Moment hierarchy for the spin-1/2 Heisenberg model on the stacked triangular kagome lattice, J = (1, 1, 1, 1)

Spins 1/2 sit on the infinite stacked triangular kagome lattice (identical layers directly above each other). Its 3D cell has nine sites (A1 to A3, B1 to B6), and B5(0,−1,0) is B5 shifted by (0,−1,0) cells. Each cell's 27 bonds form four symmetry classes:
class 1, J₁ = 1: A1–B1, A1–B3, A1–B5(0,−1,0), A1–B6(0,−1,0), A2–B1, A2–B2, A2–B4, A2–B5, A3–B2, A3–B3, A3–B4(−1,0,0), A3–B6(−1,0,0) (in a layer, making sheets)
class 2, J₂ = 1: B1–B2, B1–B3, B2–B3, B4–B5, B4–B6, B5–B6 (in a layer, making triangles)
class 3, J₃ = 1: A1–A1(0,0,1), A2–A2(0,0,1), A3–A3(0,0,1) (between layers, making chains)
class 4, J₄ = 1: B1–B1(0,0,1), B2–B2(0,0,1), B3–B3(0,0,1), B4–B4(0,0,1), B5–B5(0,0,1), B6–B6(0,0,1) (between layers, making chains)
H = Σ J Sᵢ·Sⱼ counts each bond once, with ħ = 1. Bound the ground-state energy per site, e.

Bounds and proved ranges are rounded outwards (lower ends down, upper ends up), and a tiny safety margin can shift even round values. Gaps and percentages come from the printed numbers.

Let c₁, c₂, c₃, c₄ be the means of ⟨S·S⟩ over each class. Then e = (4/3)c₁ + (2/3)c₂ + (1/3)c₃ + (2/3)c₄. Squares give a first bound. Their four-spin terms cancel by S×S = iS, and an unbonded pair is given its extreme S·S.
Let S be A1's spin, and L₁ the sum over B1, B3, B5(0,−1,0), B6(0,−1,0) and L₃ the sum over A1(0,0,1), A1(0,0,−1). For U = −3.7 S − 0.5 L₁ − 0.5 L₃ + iS×(L₁ + L₃) and V = 1.8 + S·(L₁ + L₃),
  0 ≤ U†·U + V² = 13.5075 + 12.7 S·L₁ + 12.7 S·L₃ + L₁² + 2L₁·L₃ + L₃².
On average S·L₁ = 4c₁, S·L₃ = 2c₃, L₁² ≤ 5 + 4c₂, L₁·L₃ ≤ 2 and L₃² ≤ 2, so 50.8 c₁ + 4c₂ + 25.4 c₃ ≥ −24.5075.
Let S be B1's spin, and L₁ the sum over A1, A2, L₂ the sum over B2, B3 and L₄ the sum over B1(0,0,1), B1(0,0,−1). For U = −3.1 S − 0.4 L₁ − 0.4 L₂ − 0.5 L₄ + iS×(0.8 L₁ + 0.8 L₂ + L₄) and V = 1.6 + S·(0.8 L₁ + 0.8 L₂ + L₄),
  0 ≤ U†·U + V² = 9.7675 + 8.72 S·L₁ + 8.72 S·L₂ + 10.5 S·L₄ + 0.64 L₁² + 1.28 L₁·L₂ + 1.6 L₁·L₄ + 0.64 L₂² + 1.6 L₂·L₄ + L₄².
On average S·L₁ = 2c₁, S·L₂ = 2c₂, S·L₄ = 2c₄, L₁² ≤ 2, L₁·L₂ ≤ 0.5 + 2c₁, L₁·L₄ ≤ 1, L₂² = 1.5 + 2c₂, L₂·L₄ ≤ 1 and L₄² ≤ 2, so 20c₁ + 18.72 c₂ + 21c₄ ≥ −17.8475.
Multiplying by 0.01335 and 0.03276 and adding gives e ≥ −0.91186 + R, with the remainder R = −0.00005 c₁ − 0.0000006 c₂ − 0.00576 c₃ − 0.0213 c₄ (rounded away from zero). Since c₁ ≤ 1/4, c₂ ≤ 1/4, c₃ ≤ 1/4 and c₄ ≤ 1/4, R ≥ −0.00678. So e ≥ −0.9187.

Any state bounds e from above. These repeat a unit along the given cell vectors, perhaps with commuting or disjoint gates on top, so that interval arithmetic can evaluate them on the infinite lattice.
optimized unit | repeated by | e ≤
18 unentangled spins | (1,0,0) (0,1,0) (0,0,2) | −0.5 + 10⁻⁶
18 spins with 54 commuting gates exp(−iθSᶻSᶻ), one a bond, in local axes | (1,0,0) (0,1,0) (0,0,2) | −0.6351
one 12-site and one 6-site cluster | (1,0,0) (0,1,0) (0,0,2) | −0.5977
one 12-site and one 6-site cluster joined by four 4-site and one 2-site gate | (1,0,0) (0,1,0) (0,0,2) | −0.6508

The matrix ⟨P†Q⟩ over any list of operators is positive semidefinite in every state. A ground state averaged over symmetries keeps its energy, so entries can be equated under translations and 24 point operations, and many vanish or coincide by spin symmetries and time reversal. Optimizing over the remaining entries, or moments, is a semidefinite program, whose dual certificate is verified in interval arithmetic. Lists are centred on A1 and B1, with 1 included, and reach is the sum of an operator's sites' distances from the centre, in bonds. For example, with A1, B1, A1(0,0,1) as sites 0 to 2, the matrix's real part, summed over components, includes
P \ Q | S₀ | S₁ | S₂ | iS₀×S₁ | iS₀×S₂
S₀ | 3/4 | c₁ | c₃ | −c₁ | −c₃
S₁ | c₁ | 3/4 | ⟨S₁·S₂⟩ | c₁ | 0
S₂ | c₃ | ⟨S₁·S₂⟩ | 3/4 | 0 | c₃
iS₀×S₁ | −c₁ | c₁ | 0 | 3/8 − (1/2)c₁ | (1/2)⟨S₁·S₂⟩
iS₀×S₂ | −c₃ | 0 | c₃ | (1/2)⟨S₁·S₂⟩ | 3/8 − (1/2)c₃

rung | operators added (how many at each centre) | moments | e ≥ | relative gap to −0.6508 | uncertified c₁, c₂, c₃, c₄ | seconds
1 | Sᵢ to reach 1 (7+7) | 12 | −1.5001 | 131% | −0.38, −0.37, −0.75, −0.75 | <0.1
2 | Sᵢ to reach 3 (53+50) | 101 | −1.5001 | 131% | −0.38, −0.37, −0.75, −0.75 | <0.1
3 | Sᵢ·Sⱼ on bonds to reach 4 (42+41) | 228 | −1.0302 | 58% | −0.25, −0.25, −0.54, −0.54 | 0.1
4 | Sᵢ×Sⱼ on bonds to reach 4 (42+41) | 468 | −0.7578 | 16% | −0.22, −0.15, −0.35, −0.37 | 0.3
5 | rank-2 SᵢSⱼ on bonds to reach 4 (42+41) | 468 | −0.7578 | 16% | −0.22, −0.15, −0.35, −0.37 | 0.4
6 | products of spins two steps apart to reach 2 (87+81) | 1114 | −0.7474 | 15% | −0.22, −0.15, −0.34, −0.37 | 1
7 | three-spin products to reach 2 (60+60) | 1359 | −0.7423 | 14% | −0.21, −0.15, −0.35, −0.37 | 3
8 | Sᵢ·Sⱼ on bonds to reach 6 (112+106); Sᵢ×Sⱼ on bonds to reach 6 (112+106); rank-2 SᵢSⱼ on bonds to reach 6 (112+106); products of spins two steps apart to reach 3 (123+135); three-spin products to reach 3 (164+164) | 4283 | −0.7275 | 12% | −0.20, −0.15, −0.36, −0.37 | 50
Rank 2 is the symmetric traceless part of the tensor product, and pairs two steps apart get all three products. Three-spin products live on connected triples, as Sᵢ(Sⱼ·Sₖ) and Sᵢ·(Sⱼ×Sₖ). The levels of a two-arm star require 2c₃ ≥ −1, but rungs 1, 2 and 3 have −1.50, −1.50 and −1.08. Rung 4 has −0.70.

Starting from rung 7's −0.7423, each group of operators is either dropped or extended by one shell, and the extensions' gains were used to choose rung 8:
operators | e ≥ if dropped | next reach (how many) | moments | e ≥ if extended
Sᵢ | −0.7619 | 4 (103+97) | 2264 | −0.7404
Sᵢ·Sⱼ on bonds | −0.7432 | 5 (96+91) | 1828 | −0.7417
Sᵢ×Sⱼ on bonds | −0.7582 | 5 (96+91) | 2282 | −0.7364
rank-2 SᵢSⱼ on bonds | −0.7423 | 5 (96+91) | 2751 | −0.7423
products of spins two steps apart | −0.7525 | 3 (123+135) | 1747 | −0.7399
three-spin products | −0.7474 | 3 (164+164) | 1911 | −0.7356
Dropping Sᵢ costs most, 0.0196 or 21% of that rung's gap. Of the extensions that were run, that of three-spin products gains most, 0.0067 or 7.3% of that rung's gap. Adding Sᵢ·Sⱼ on bonds gained 0.4699 at first, but only 0.0009 of that is lost by dropping them now.

Rung 8 raises the −0.9187 worked out above to −0.7275, with a separate certificate that isn't printed. So −0.7275 ≤ e ≤ −0.6508, which is 0.1508 to 0.2275 below the unentangled state's −0.5. Minimizing and maximizing a mean under rung 7 and e ≤ −0.6508 bounds it too.
symmetry-averaged mean | rung 8, uncertified | best trial state | proved range
c₁ | −0.198 | −0.151 | −0.337 to −0.068
c₂ | −0.147 | −0.157 | −0.251 to 0.176
c₃ | −0.355 | −0.346 | not run
c₄ | −0.371 | −0.343 | −0.460 to −0.168
S·S on A1–A1(0,0,2) (2 steps) | 0.192 | not run | ≥ −0.279
S·S on A1–B1(0,0,1) (2 steps) | 0.123 | not run | 0.017 to 0.222
S·S on A1–B1(0,0,2) (3 steps) | −0.111 | not run | −0.268 to 0.141
S·S on A1–B2(0,0,1) (3 steps) | −0.145 | not run | not run
S·S on A1–B2(0,0,2) (4 steps) | 0.154 | not run | not run

At other values of J₄, rung 7 and a state with commuting gates, its repeating unit and angles chosen afresh for each row, give these bounds, beside the rung's uncertified means:
J₄ | e ≥ | e ≤ | relative gap | c₁ | c₂ | c₃ | c₄ | S·S on A1–A1(0,0,2)
0.25 | −0.5758 | −0.4907 | 17% | −0.21 | −0.21 | −0.31 | −0.27 | 0.18
0.5 | −0.6255 | −0.5330 | 17% | −0.21 | −0.19 | −0.33 | −0.32 | 0.19
0.75 | −0.6816 | −0.5817 | 17% | −0.21 | −0.17 | −0.34 | −0.35 | 0.19
1.25 | −0.8060 | −0.6917 | 17% | −0.20 | −0.13 | −0.36 | −0.39 | 0.19
1.5 | −0.8720 | −0.7507 | 16% | −0.20 | −0.12 | −0.37 | −0.40 | 0.20
2 | −1.0087 | −0.8732 | 16% | −0.19 | −0.10 | −0.39 | −0.42 | 0.20